Ground-space overlaps and the gap of a qutrit chain with a matrix-product ground state

On an infinite chain with the states |0⟩, |1⟩, |2⟩, Ω has amplitudes ⋯A(s₁)A(s₂)⋯, where
A(0) = [[1,1], [2,1]]
A(1) = [[1,−2], [1,−1]]
A(2) = [[2,1], [−1,2]]
In H = Σhᵢ, each h projects 2 adjacent sites on the kernel of their density matrix in Ω. Bound the bulk gap Δ.

All bounds are rounded outwards (lower ones down, upper ones up). Percentages come from the printed bounds.

The entries of A(s₁)A(s₂) give the 2-site states that occur in Ω:
(1,1): 3|00⟩ + 2|01⟩ + |02⟩ − 3|10⟩ − |11⟩ + 4|12⟩ + 4|20⟩ + 3|21⟩ + 3|22⟩
(1,2): 2|00⟩ − 3|01⟩ + 3|02⟩ − |10⟩ − 3|12⟩ + 3|20⟩ − 5|21⟩ + 4|22⟩
(2,1): 4|00⟩ + 3|01⟩ + 3|02⟩ − |10⟩ + 3|12⟩ + 3|20⟩ + |21⟩ − 4|22⟩
(2,2): 3|00⟩ − 5|01⟩ + 4|02⟩ − |11⟩ − |12⟩ + |20⟩ + 3|22⟩
They span 4 of 9 dimensions. Products of length 2 span all 2×2 matrices and 3 sites have exactly 4 zero-energy states. So on any longer stretch those differ only by their end indices, and Ω is the infinite chain's only one.

Lower bounds. Let εₘ be the least nonzero level of m consecutive terms with open ends. Terms more than 1 apart commute, so their products are ≥ 0, and ‖h‖ ≤ 1. Squaring the block and adding its translates, as Knabe did, then gives Δ ≥ (mεₘ − 1)/(m − 1), which no length below makes positive. Gosset and Mozgunov's weights j(m + 1 − j) on the terms give (35/32)(ε₅ − 1/7) at m = 5. A semidefinite program also finds a γ for which H² − γH splits into positive m-term pieces and positive distant products, so Δ ≥ γ.
m | largest matrix | εₘ ≥ | Gosset–Mozgunov | unknowns in the program | γ | seconds
2 | 27 | 0.2346 | none | 15 | fails (≈ −0.13) | 0.02
3 | 81 | 0.1879 | none | 276 | 0.131 | 0.1
4 | 243 | 0.1707 | none | 3003 | 0.14127 | 8
5 | 729 | 0.1628 | 0.0218 | – | not run | 0.5

The transfer map E(X) = ΣA(s)XA(s)ᵀ is [[6,1,1,6], [1,4,−1,5], [1,−1,4,5], [6,−1,−1,6]] on X₁₁,X₁₂,X₂₁,X₂₂. From (x − 5)(x − 12)(x² − 3x + 8) = 0 its top eigenvalue is λ = 12, with left eigenvector L = diag(1, 1) and right R = [[16,9], [9,13]]. The next in modulus is 5, so the correlation length is 1.14.

Inner products of n-site ground states are entries of Eⁿ:
E²: [[74,3,3,82], [39,13,−12,51], [39,−12,13,51], [70,−3,−3,62]]
E³: [[942,1,1,966], [541,52,−73,545], [541,−73,52,545], [786,−1,−1,762]]
E⁴: [[11450,−21,−21,11458], [6495,277,−348,6411], [6495,−348,277,6411], [9286,21,21,9278]]
They fix δ = ‖G_XY G_YZ − G_XYZ‖, where G projects on the zero-energy states of adjacent stretches X, Y, Z. Following Fannes, Nachtergaele and Werner, cover the chain by blocks XY of m terms, s = |X| = |Z| sites apart. Each is at least εₘ(1 − G), and those projectors add up to an operator with gap at least 1 − 2δ. Averaging over the s placements gives Δ ≥ (s/m)εₘ(1 − 2δ):
2+1+2 sites: δ ≤ 0.696, no bound
2+2+2 sites: δ ≤ 0.275, Δ ≥ (2/3)·0.1879·0.45 ≥ 0.0563
3+2+3 sites: δ ≤ 0.27, Δ ≥ (3/4)·0.1707·0.46 ≥ 0.0588
3+3+3 sites: δ ≤ 0.101, Δ ≥ (3/5)·0.1628·0.798 ≥ 0.0779
Nachtergaele's martingale method instead sorts an excitation by the leftmost site Z at which it leaves the ground space. If YZ has n sites and m terms, X is infinite and δ√n < 1, then Δ ≥ εₘ(1 − δ√n)²/m:
∞+2+1 sites: δ ≤ 0.271, δ√3 ≤ 0.47, Δ ≥ 0.2346·0.53²/2 ≥ 0.0329
∞+3+1 sites: δ ≤ 0.0959, δ√4 ≤ 0.192, Δ ≥ 0.1879·0.808²/3 ≥ 0.0408
∞+4+1 sites: δ ≤ 0.0364, δ√5 ≤ 0.082, Δ ≥ 0.1707·0.918²/4 ≥ 0.0359
∞+5+1 sites: δ ≤ 0.0147, δ√6 ≤ 0.037, Δ ≥ 0.1628·0.963²/5 ≥ 0.0301

One site has density matrix [[160,−9,93], [−9,43,−36], [93,−36,145]]/348. A single mode Σₓe^(ikx)(Oₓ − ⟨O⟩)Ω is orthogonal to Ω, so Δ is at most its energy f/S, where f and S are the Fourier sums over all x of ⟨O₀†HOₓ⟩ and of the connected Cₓ = ⟨O₀†Oₓ⟩. Cₓ and S come from unrounded values:
O | ⟨O⟩ | C₀, C₁, C₂ | f | k | S | Δ ≤
|0⟩⟨0| | 40/87 | 0.248, 33/13456, 205/6728 | 0.2205 − 0.01962 cos k | 0 | 0.3286 | 0.612
|0⟩⟨1| | −3/116 | 0.123, 1/20184, 0.00420 | 0.1534 − 0.02790 cos k | 0 | 0.1426 | 0.881
|0⟩⟨2| | 31/116 | 0.345, 0.0835, 0.0177 | 0.363 + 0.0855 cos k | 0 | 0.569 | 0.789
|1⟩⟨0| | −3/116 | 0.459, 1/20184, 0.00420 | 0.6002 − 0.1343 cos k | 0 | 0.4788 | 0.974
|1⟩⟨1| | 43/348 | 0.108, −7/841, 8/2523 | 0.13061 − 0.032942 cos k | 0 | 0.10067 | 0.971
|1⟩⟨2| | −3/29 | 0.406, 0.0288, 0.0126 | 0.518 − 0.0416 cos k | 0 | 0.507 | 0.940
|2⟩⟨0| | 31/116 | 0.388, 0.0835, 0.0177 | 0.331 + 0.000214 cos k | 0 | 0.612 | 0.542
|2⟩⟨1| | −3/29 | 0.113, 0.0288, 0.0126 | 0.119 + 0.0130 cos k | 0 | 0.214 | 0.617
|2⟩⟨2| | 5/12 | 35/144, 0, 0 | 0.3039 − 0.04385 cos k | 0 | 35/144 | 1.07
Optimizing a plane wave of one tensor that replaces the A's on 1, 2, 3, 4, 5 sites (8, 24, 72, 216, 648 parameters, 2 s) gives Δ ≤ 0.154, 0.1429, 0.1424, 0.14228, 0.14227 at k = 0.

So 0.14127 ≤ Δ ≤ 0.14227, a width of 0.70% of the upper bound. Overlapping blocks reach 55% of the upper bound, and the martingale method 29%.